A two-dimensional donor with Rashba coupling, in an in-plane Zeeman field

In effective atomic units, H = ½p² + (σ_xp_y − σ_yp_x) − 0.25σ_x − 1/r, with Pauli matrices σ. Enclose E, the second level with even parity under x → −x combined with σ_x, in the 2D continuum.

Bounds are rounded outwards (lower ones down, upper ones up). Gaps and percentages come from the printed numbers.

Without the attraction, H₀ has the lowest band ½p² − √((p_y − 0.25)² + p_x²). At its minimum the spin lies along the field, and the energy is E₀ = −1²/2 − 0.25 = −0.75. Below, a label (m, spin) stands for its normalized projection on the mirror sector, so that m = 0 with ↑ has the spinor (|↑⟩ + |↓⟩)/√2.

Giving 0.195p² to the attraction puts its second level in this sector, n = 3/2, at −(2/9)/0.39. Then the band of H₀ − 0.195p² starts at −1²/1.22 − 0.25 = −261/244. Together, E ≥ −1.6395.

To prove E ≥ ε, show that H − ε has at most one negative eigenvalue. For a share t of the kinetic energy, write H − ε = [t(p² + λ²)/2 − 1/r] + W. The bracket is diagonal in the Sturmians, which are Coulomb functions with the common exponent λ and ⟨1/r⟩ = 1. Its entries are tλn − 1, with n = radial nodes + |m| + ½, so only the first few are negative. If W ≥ 0, then W ≥ WP(PWP)⁻¹PW for any projector P (Aronszajn), and with P on a few Sturmians that leaves a finite matrix.

Now P takes all Sturmians with n ≤ N. The upper bound is Rayleigh–Ritz's in the same shells, with its own λ, and both are checked in interval arithmetic.
N | functions | λ | t | lower | upper | gap/binding | seconds, given λ
3/2 | 4 | 1.6 | 0.32 | −1.40 | −0.47 | 2.3 | 0.009
5/2 | 9 | 1.6 | 0.25 | −1.248 | −1.062 | 0.45 | 0.009
9/2 | 25 | 1.6 | 0.217 | −1.1686 | −1.1547 | 0.034 | 0.01
13/2 | 49 | 1.6 | 0.215 | −1.16230 | −1.16140 | 0.0022 | 0.02
19/2 | 100 | 1.2 | 0.289 | −1.1619056 | −1.1618929 | 3.1e-5 | 0.03
27/2 | 196 | 1.5 | 0.23 | −1.161900525 | −1.161900490 | 8.5e-8 | 0.04
The binding energy obeys 0.411900490 ≤ E₀ − E ≤ 0.411900525, and relative gaps use its lower end. The earlier lower bound falls short of the best upper one by 116% (shared kinetic energy).

Keeping only the lowest angular momenta, at N = 19/2 and the same λ, with t searched afresh:
max abs(m) | its weight in ψ at N = 27/2 (uncertified) | lower | upper
0 | 0.0151 | −1.79 | −0.47
1 | 0.4601 | −1.38 | −1.01
2 | 0.4506 | −1.206 | −1.126
3 | 0.0684 | −1.1655 | −1.1588
4 | 0.0054 | −1.16208 | −1.16169

The best Ritz function's moments (uncertified) are ⟨1/r⟩ ≈ 0.717, ⟨r⟩ ≈ 1.84, ⟨σ_xp_y − σ_yp_x⟩ ≈ −1.31 and ⟨σ_x⟩ ≈ 0.588.

Other levels, bounded the same way:
sector | level | lower | upper | level − E ≥ | ≤
odd mirror parity | 1 | −2.68891 | −2.68888 | −1.52701 | −1.52697
even mirror parity | 1 | −3.09029 | −3.09026 | −1.92839 | −1.92835

Varying the Zeeman field:
Zeeman field | E₀ | binding at least | at most
0 | −0.5 | 0.58113 | 0.58114
0.125 | −0.625 | 0.47779 | 0.47780
0.25 | −0.75 | 0.41190 | 0.41191
0.5 | −1 | 0.34376 | 0.34377
1 | −1.5 | 0.29349 | 0.29350